A one-dimensional cluster ABCD with contact forces

The real line holds one particle A of mass 2, one particle B of mass 1, one particle C of mass 1 and a fixed centre D. H = Σpᵢ²/2mᵢ + Σgᵢⱼδ(xᵢ − xⱼ) over six pairs (ħ = 1), where g(AB) = −2, g(AC) = −2, g(AD) = −1, g(BC) = −1, g(BD) = −2 and g(CD) = −1. Is ABCD stable, and where is the bottom E of its spectrum?

Decimal bounds, including those on the margin of stability, are rounded outwards (lower ones down, upper ones up). Percentages come from the printed bounds.

A pair of reduced mass μ has the cusp exp(−κ|x|), with κ = −μg: κ(AB) = 2 × 2/3 = 4/3, κ(AC) = 2 × 2/3 = 4/3, κ(AD) = 1 × 2 = 2, κ(BC) = 1 × 1/2 = 1/2, κ(BD) = 2 × 1 = 2 and κ(CD) = 1 × 1 = 1. So AB is bound at −½ × 4/3 × 2 = −4/3, AC is bound at −½ × 4/3 × 2 = −4/3, AD is bound at −½ × 2 × 1 = −1, BC is bound at −½ × 1/2 × 1 = −1/4, BD is bound at −½ × 2 × 2 = −2 and CD is bound at −½ × 1 × 1 = −1/2.

Share each particle's kinetic energy equally among its attractive pairs (three for A, three for B, three for C), which then have reduced masses μ(AB) = 2, μ(AC) = 2, μ(AD) = 6, μ(BC) = 3/2, μ(BD) = 3 and μ(CD) = 3. That gives E ≥ −Σμg²/2 = −77/4 = −19.2500.

Barta: E is at least the least Hψ/ψ of any positive ψ. The product ψ of the six cusps cancels every δ, and decays in each gap at the rate a = Σκ of the pairs spanning it. With vᵢ = −∂ᵢ ln ψ/mᵢ, the twelve orderings up to reflection have
ordering | a | v | Hψ/ψ = −Σ½mv² | probability, rounded to sum to 1
ABCD | 14/3, 35/6, 5 | −7/3, −7/6, 5/6, 0 | −233/36 | 0.0510
ABDC | 14/3, 35/6, 17/6 | −7/3, −7/6, 0, 17/6 | −365/36 | 0.0900
ACBD | 14/3, 29/6, 5 | −7/3, −1/6, −1/6, 0 | −197/36 | 0.0616
ACDB | 14/3, 29/6, 23/6 | −7/3, −1/6, 0, 23/6 | −461/36 | 0.0803
ADBC | 14/3, 17/3, 17/6 | −7/3, 0, 17/6, 17/6 | −485/36 | 0.0927
ADCB | 14/3, 17/3, 23/6 | −7/3, 0, 11/6, 23/6 | −521/36 | 0.0685
BACD | 23/6, 35/6, 5 | −23/6, −1, 5/6, 0 | −313/36 | 0.0621
BADC | 23/6, 35/6, 17/6 | −23/6, −1, 0, 17/6 | −445/36 | 0.1096
BCAD | 23/6, 17/3, 5 | −23/6, −11/6, 1/3, 0 | −329/36 | 0.0640
BDAC | 23/6, 29/6, 17/6 | −23/6, 0, 1, 17/6 | −445/36 | 0.1323
CABD | 17/6, 29/6, 5 | −17/6, −1, −1/6, 0 | −181/36 | 0.1014
CBAD | 17/6, 17/3, 5 | −17/6, −17/6, 1/3, 0 | −293/36 | 0.0865
The least value, in ADCB, proves E ≥ −521/36 ≥ −14.4723. The probabilities go as 1/Πa, and averaging with their unrounded values gives E ≤ −10.1769.

The v need not be a gradient. Squaring ∂ᵢ + mᵢvᵢ proves E ≥ −max Σ½mv² whenever the separation speeds of two neighbours, before and after their exchange, add up to at least −2g: 4 for AB, 4 for AC, 2 for AD, 2 for BC, 4 for BD and 2 for CD. The centre D keeps v = 0. The optimum rounds to this, with v reversed and negated in mirror images.
ordering | v | Σ½mv²
ABCD | −3.05, −1.59, 0.4, 0 | 10.64655
ABDC | −2.61, −1.39, 0, 2.4 | 10.65815
ACBD | −3.11, −0.98, −0.97, 0 | 10.62275
ACDB | −2.45, −0.4, 0, 3.03 | 10.67295
ADBC | −1.85, 0, 2.61, 2.77 | 10.665
ADCB | −1.85, 0, 1.6, 3.44 | 10.6193
BACD | −4.07, −1.53, 0.37, 0 | 10.6918
BADC | −3.72, −0.94, 0, 2.37 | 10.61125
BCAD | −4.03, −2.25, −0.15, 0 | 10.6742
BDAC | −3.16, 0, 1.06, 3.01 | 10.64645
CABD | −3.71, −1.84, −0.84, 0 | 10.62045
CBAD | −3.37, −3.15, −0.15, 0 | 10.6622
In BDAC, for instance, BD has 3.16 + 0.84 = 4 with DBAC, DA has 1.06 + 0.94 = 2 with BADC and AC has 1.95 + 2.05 = 4 with BDCA. Hence E ≥ −10.6918.

For an upper bound, let the rate in a gap depend freely on the two groups that it separates: a = 4.7 for A–BCD, 3.6 for B–ACD, 2.8 for C–ABD, 6 for D–ABC, 6.1 for AB–CD, 5.3 for AC–BD and 5.6 for AD–BC.
ordering | probability | v | Σ½mv² | contacts Σga
ABCD | 0.0437 | −2.35, −1.4, 0.1, 0 | 6.508 | −9.4 − 6.1 − 6 = −21.5
ABDC | 0.0937 | −2.35, −1.4, 0, 2.8 | 10.42 | −9.4 − 12.2 − 2.8 = −24.4
ACBD | 0.0503 | −2.35, −0.6, −0.7, 0 | 5.948 | −9.4 − 5.3 − 12 = −26.7
ACDB | 0.0839 | −2.35, −0.6, 0, 3.6 | 12.18 | −9.4 − 5.3 − 7.2 = −21.9
ADBC | 0.1021 | −2.35, 0, 2.8, 2.8 | 13.36 | −4.7 − 11.2 − 2.8 = −18.7
ADCB | 0.0794 | −2.35, 0, 2, 3.6 | 14.00 | −4.7 − 5.6 − 3.6 = −13.9
BACD | 0.0571 | −3.6, −1.25, 0.1, 0 | 8.048 | −7.2 − 12.2 − 6 = −25.4
BADC | 0.1223 | −3.6, −1.25, 0, 2.8 | 11.96 | −7.2 − 6.1 − 2.8 = −16.1
BCAD | 0.0622 | −3.6, −2, −0.2, 0 | 8.520 | −3.6 − 11.2 − 6 = −20.8
BDAC | 0.1408 | −3.6, 0, 1.25, 2.8 | 11.96 | −7.2 − 5.3 − 5.6 = −18.1
CABD | 0.0845 | −2.8, −1.25, −0.7, 0 | 5.728 | −5.6 − 10.6 − 12 = −28.2
CBAD | 0.0800 | −2.8, −2.8, −0.2, 0 | 7.880 | −2.8 − 11.2 − 6 = −20
The unrounded entries give E ≤ −10.3542, and sums of 3, 8 and 24 such functions give −10.3834, −10.4412 and −10.4861 (1.2 s).

Against E ≤ −10.4861, relative gaps are 84% for shared kinetic energy, 38% for Barta and 1.5% for the unrounded v, whose bound is −10.6473 (30 ms). Uncertified, the optimum's multipliers (and the trial state) give probability 0.152 (0.144) to BDAC, 0.139 (0.129) to BADC and 0.122 (0.111) to ADBC, the trial state's three likeliest orderings, while ⟨δ⟩ is 2.30 (2.23) for AB, 2.04 (2.02) for AC, 3.19 (3.21) for AD, 1.62 (1.59) for BC, 2.84 (2.77) for BD and 2.12 (2.11) for CD.

The same bound on the fragments gives thresholds of at least −6.0901 for C + ABD, at least −3.8954 for B + ACD, at least −3.6219 for D + ABC, at least −3.3865 for A + BCD, −10/3 for AC + BD, −11/6 for AB + CD and −5/4 for AD + BC. So ABCD is stable, by at least 4.3960, or about 42% of |E|.